Local energies for hard-core bosons on a graph of six sites and seven bonds

The bonds ⟨ij⟩ are 1–2, 1–3, 2–4, 3–5, 4–5, 4–6, 5–6. N bosons, at most one to a site, have H = Σ [V nᵢnⱼ − t(bᵢ†bⱼ + bⱼ†bᵢ)]. Enclose the lowest eigenvalue E₀ for
  (a) N = 3; t = 1; V = 1
  (b) N = 3; t = 3; V = 2

Bounds are rounded outwards (lower ones down, upper ones up). Percentages come from the rounded numbers as printed.

(a) No off-diagonal element is positive, so by Perron–Frobenius some ground state is nonnegative and has every symmetry. Up to the site permutation (2 3)(4 5), the amplitudes (with their weights) are ψ₁ on 111000 (1), ψ₂ on 110100 (2), ψ₃ on 110010 (2), ψ₄ on 110001 (2), ψ₅ on 100110 (1), ψ₆ on 100101 (2), ψ₇ on 011100 (2), ψ₈ on 011001 (1), ψ₉ on 010110 (2), ψ₁₀ on 010101 (2), ψ₁₁ on 010011 (2), ψ₁₂ on 000111 (1). The weight w counts the configurations that share an amplitude. H is symmetric for the squared norm Σ wψ², and ⟨H⟩ = Σ wψ(Hψ)/Σ wψ². On the amplitudes, H acts as
  (Hψ)₁ = 2ψ₁ − 2ψ₃
  (Hψ)₂ = 2ψ₂ − ψ₃ − ψ₄ − ψ₇
  (Hψ)₃ = −ψ₁ − ψ₂ + ψ₃ − ψ₄ − ψ₅ − ψ₇
  (Hψ)₄ = −ψ₂ − ψ₃ + ψ₄ − ψ₆ − ψ₈
  (Hψ)₅ = −2ψ₃ + ψ₅ − 2ψ₆ − 2ψ₉
  (Hψ)₆ = −ψ₄ − ψ₅ − ψ₁₀ − ψ₁₁
  (Hψ)₇ = −ψ₂ − ψ₃ − ψ₈ − ψ₉
  (Hψ)₈ = −2ψ₄ − 2ψ₇ − 2ψ₁₁
  (Hψ)₉ = −ψ₅ − ψ₇ + 2ψ₉ − ψ₁₀ − ψ₁₁
  (Hψ)₁₀ = −ψ₆ − ψ₉ + 2ψ₁₀ − ψ₁₁
  (Hψ)₁₁ = −ψ₆ − ψ₈ − ψ₉ − ψ₁₀ + ψ₁₁ − ψ₁₂
  (Hψ)₁₂ = −2ψ₁₁ + 3ψ₁₂
The row sums are 0, −1, −4, −3, −5, −4, −4, −6, −2, −1, −4, 1, so E₀ ≥ −6 (Gershgorin).

For any positive ψ, the lowest level is a weighted average of the entry-by-entry ratios Hψ/ψ, as the overlap of ψ with that nonnegative ground state shows. So the least ratio is a lower bound (Barta), while ⟨H⟩ is an upper bound. ψ = (1, 1, 2, 2, 3, 2, 2, 3, 2, 1, 2, 1) gives Hψ = (−2, −4, −7, −6, −9, −8, −8, −12, −4, −4, −7, −1), with ratios −2, −4, −3.5, −3, −3, −4, −4, −4, −2, −4, −3.5, −1. The least gives E₀ ≥ −4, and ⟨H⟩ = (−2 − 8 − 28 − 24 − 27 − 32 − 32 − 36 − 16 − 8 − 28 − 1)/(1 + 2 + 8 + 8 + 9 + 8 + 8 + 9 + 8 + 2 + 8 + 1) = −121/36 ≤ −3.3611.

ψ = (4, 7, 11, 11, 14, 12, 13, 20, 8, 6, 11, 4) gives Hψ = (−14, −21, −38, −39, −48, −42, −46, −70, −28, −19, −39, −10), with ratios of about −3.5, −3, −3.45, −3.55, −3.43, −3.5, −3.54, −3.5, −3.5, −3.17, −3.55, −2.5. The least gives E₀ ≥ −39/11 ≥ −3.5455, and ⟨H⟩ = (−56 − 294 − 836 − 858 − 672 − 1008 − 1196 − 1400 − 448 − 228 − 858 − 40)/(16 + 98 + 242 + 242 + 196 + 288 + 338 + 400 + 128 + 72 + 242 + 16) = −3947/1139 ≤ −3.4653.

Hence −3.5455 ≤ E₀ ≤ −3.4653, a gap of 2.3% of the trial energy's depth below the best unsymmetrized configuration (at 0). Numerically (uncertified) E₀ ≈ −3.4689, so the lower bound has 96% of the slack.

(b) Now
  (Hψ)₁ = 4ψ₁ − 6ψ₃
  (Hψ)₂ = 4ψ₂ − 3ψ₃ − 3ψ₄ − 3ψ₇
  (Hψ)₃ = −3ψ₁ − 3ψ₂ + 2ψ₃ − 3ψ₄ − 3ψ₅ − 3ψ₇
  (Hψ)₄ = −3ψ₂ − 3ψ₃ + 2ψ₄ − 3ψ₆ − 3ψ₈
  (Hψ)₅ = −6ψ₃ + 2ψ₅ − 6ψ₆ − 6ψ₉
  (Hψ)₆ = −3ψ₄ − 3ψ₅ − ψ₆ − 3ψ₁₀ − 3ψ₁₁
  (Hψ)₇ = −3ψ₂ − 3ψ₃ − ψ₇ − 3ψ₈ − 3ψ₉
  (Hψ)₈ = −6ψ₄ − 6ψ₇ − 6ψ₁₁
  (Hψ)₉ = −3ψ₅ − 3ψ₇ + 4ψ₉ − 3ψ₁₀ − 3ψ₁₁
  (Hψ)₁₀ = −3ψ₆ − 3ψ₉ + 4ψ₁₀ − 3ψ₁₁
  (Hψ)₁₁ = −3ψ₆ − 3ψ₈ − 3ψ₉ − 3ψ₁₀ + 2ψ₁₁ − 3ψ₁₂
  (Hψ)₁₂ = −6ψ₁₁ + 6ψ₁₂
The row sums are −2, −5, −13, −10, −16, −13, −13, −18, −8, −5, −13, 0, so E₀ ≥ −18.

ψ = (2, 2, 3, 3, 4, 3, 4, 5, 3, 2, 3, 1) gives Hψ = (−10, −22, −39, −33, −46, −39, −43, −60, −27, −19, −36, −12), with ratios −5, −11, −13, −11, −11.5, −13, −10.75, −12, −9, −9.5, −12, −12. The least gives E₀ ≥ −13, and ⟨H⟩ = (−20 − 88 − 234 − 198 − 184 − 234 − 344 − 300 − 162 − 76 − 216 − 12)/(4 + 8 + 18 + 18 + 16 + 18 + 32 + 25 + 18 + 8 + 18 + 1) = −517/46 ≤ −11.2391.

ψ = (5, 7, 11, 11, 14, 12, 13, 18, 9, 7, 11, 4) gives Hψ = (−46, −77, −128, −122, −164, −141, −148, −210, −99, −68, −128, −42), with ratios of about −9.2, −11, −11.64, −11.09, −11.71, −11.75, −11.38, −11.67, −11, −9.71, −11.64, −10.5. The least gives E₀ ≥ −47/4 = −11.75, and ⟨H⟩ = (−230 − 1078 − 2816 − 2684 − 2296 − 3384 − 3848 − 3780 − 1782 − 952 − 2816 − 168)/(25 + 98 + 242 + 242 + 196 + 288 + 338 + 324 + 162 + 98 + 242 + 16) ≤ −11.3756.

Hence −11.75 ≤ E₀ ≤ −11.3756, a gap of 3.3% of the trial energy's depth below the best unsymmetrized configuration (at 0). Numerically E₀ ≈ −11.3917, so the lower bound has 96% of the slack.